20 + 7 unequal charges on the sphere S² with the long-range repulsion −r

27 classical particles lie on the unit sphere in ℝ³: 20 of kind A with charge q = 1 and 7 of kind B with charge q = 3. A pair at chord distance r has the energy qq′ times −r. Enclose the lowest total energy E₀.

Bounds are rounded outwards (lower ones down, upper ones up). Unless stated otherwise, gaps come from the printed bounds.

With t = x·y = 1 − r²/2, two unit charges have f(t) = −(2 − 2t)^(1/2). The zonal polynomials of S² are P₁ = t, P₂ = (3t² − 1)/2, P₃ = (5t³ − 3t)/2, P₄ = (35t⁴ − 30t² + 3)/8, … By the addition theorem, Σ_ij z_i z_j P_k(t_ij) ≥ 0 for any weights z.

First take z = q. Then any h = Σ c_k P_k ≤ f with c₁, c₂, … ≥ 0 gives E₀ ≥ [1681c₀ − 83h(1)]/2, as Σq = 41 and Σq² = 83. That is the Delsarte–Yudin problem for M = 1681/83 ≈ 20.253 equal particles. If their low multipoles vanished, a particle's partners would have Σ t^j = M⟨t^j⟩ − 1, with the uniform average ⟨t^j⟩, that is −1, 5.751, −1, 3.0506, −1, 1.8933, … The best h of degree m touches f at the nodes t of their Gauss or Radau rule, with weights w, and proves 41.5 Σ w f. The table skips some m, and uses the unrounded t and w.
m | t (w) | f(t) | lower bound
1 | −0.052 (19.25) | −1.450 | −1159.0
2 | −1 (4.77), 0.260 (14.48) | −2.000, −1.216 | −1127.0
3 | −0.606 (9.46), 0.483 (9.8) | −1.792, −1.017 | −1116.85
4 | −1 (2.07), −0.346 (9.59), 0.578 (7.59) | −2.000, −1.641, −0.9189 | −1114.34
5 | −0.800 (5), −0.104 (8.2), 0.638 (6.05) | −1.897, −1.486, −0.8510 | −1113.41
7 | −0.978 (1.25), −0.634 (5.45), 0.012 (7.11), 0.659 (5.44) | −1.989, −1.808, −1.405, −0.8259 | −1113.202

A single h touches f at the same t for all pairs, whatever their charges. Instead give pairs of the kinds a and b their own h_ab = c_ab + Σ G_k[a, b] P_k ≤ f. If the matrices G_k are positive semidefinite, each multipole term T_k = ½ Σ_ij q_i q_j G_k[a_i, a_j] P_k(t_ij) is nonnegative, and E is a constant plus Σ_pairs qq′(f − h_ab) + Σ T_k. A certificate of degree 4, checked in interval arithmetic, is
h_AA = −1.341814 + 0.78408 P₁ + 0.16552 P₂ + 0.06113 P₃ + 0.0215 P₄
h_AB = −1.342897 + 0.77642 P₁ + 0.15625 P₂ + 0.05061 P₃ + 0.01367 P₄
h_BB = −1.345156 + 0.76884 P₁ + 0.14751 P₂ + 0.04225 P₃ + 0.00873 P₄
The G_k pass an exact positivity test, with determinants 4.1×10⁻⁶, 1.8×10⁻⁶, 2.1×10⁻⁵, 8.3×10⁻⁷. The constant is qq′c_ab for each pair, less ½q² Σ_k G_k[a, a] for each particle:
E₀ ≥ 190 × (−1.341814) + 420 × (−1.342897) + 189 × (−1.345156) − 10 × 1.03223 − 31.5 × 0.96733 = −1113.989079.

Semidefinite programs give the best certificates. The middle columns are the dual optimum's nearest shell with at least 0.05 partners, as t (partners), and are uncertified.
degree | A around A | A around B | B around B | lower bound | seconds
1 | 0.003 (19) | −0.051 (20) | −0.108 (6) | −1158.8 | 0.04
2 | 0.336 (15.03) | 0.259 (14.29) | 0.178 (4.82) | −1126.8 | 0.06
4 | 0.681 (9.09) | 0.563 (5.97) | 0.448 (3.47) | −1113.988 | 0.1
6 | 0.798 (5.62) | 0.62 (4.73) | 0.476 (3.14) | −1112.663 | 0.2
9 | 0.831 (4.84) | 0.664 (2.18) | 0.498 (3.85) | −1112.4289 | 0.3
15 | 0.835 (4.74) | 0.658 (2.04) | 0.504 (3.86) | −1112.4201 | 0.5
24 | 0.835 (4.69) | 0.658 (2.05) | 0.504 (3.86) | −1112.4193 | 0.9

The best of 800 numerical descents (point group Cs) has its nearest pairs in these ranges (up to four in a row).
pairs | t (partners) | energy of all such pairs
A around A | 0.88 to 0.78 (4.4), 0.62 to −0.16 (10.1), −0.23 to −0.45 (1.9), −0.52 to −0.65 (1.5) | −224.6439
A around B | 0.7 to 0.63 (2.71), 0.32 to 0.1 (3.57), −0.04 to −0.15 (1.43), −0.21 to −0.41 (5) | −642.9976
B around B | 0.53 to 0.48 (3.43), −0.31 to −0.42 (2.29), −0.98 (0.29) | −244.7467
So −1112.4193 ≤ E₀ ≤ −1112.3882. Relative to the correlation energy (the 47.05 saved over random positions), the gap is 1.7% with a single h of degree 7, and with matrices 99% at degree 1, 31% at 2, 3.4% at 4, 0.58% at 6, 0.087% at 9, 0.068% at 15 and 0.066% at 24.

From unrounded values, the last gap comes from f − h on AA pairs (27%), T₃ (19%), f − h on AB pairs (10%), T₄ (10%) and other terms, each no larger (34% in all). In the degree-24 certificate, the top eigenvectors of G₁, G₂, …, times the charges, weight a B 2.96, 2.77, 2.38, 1.82, 1.06 times as much as an A, against the charge ratio 3.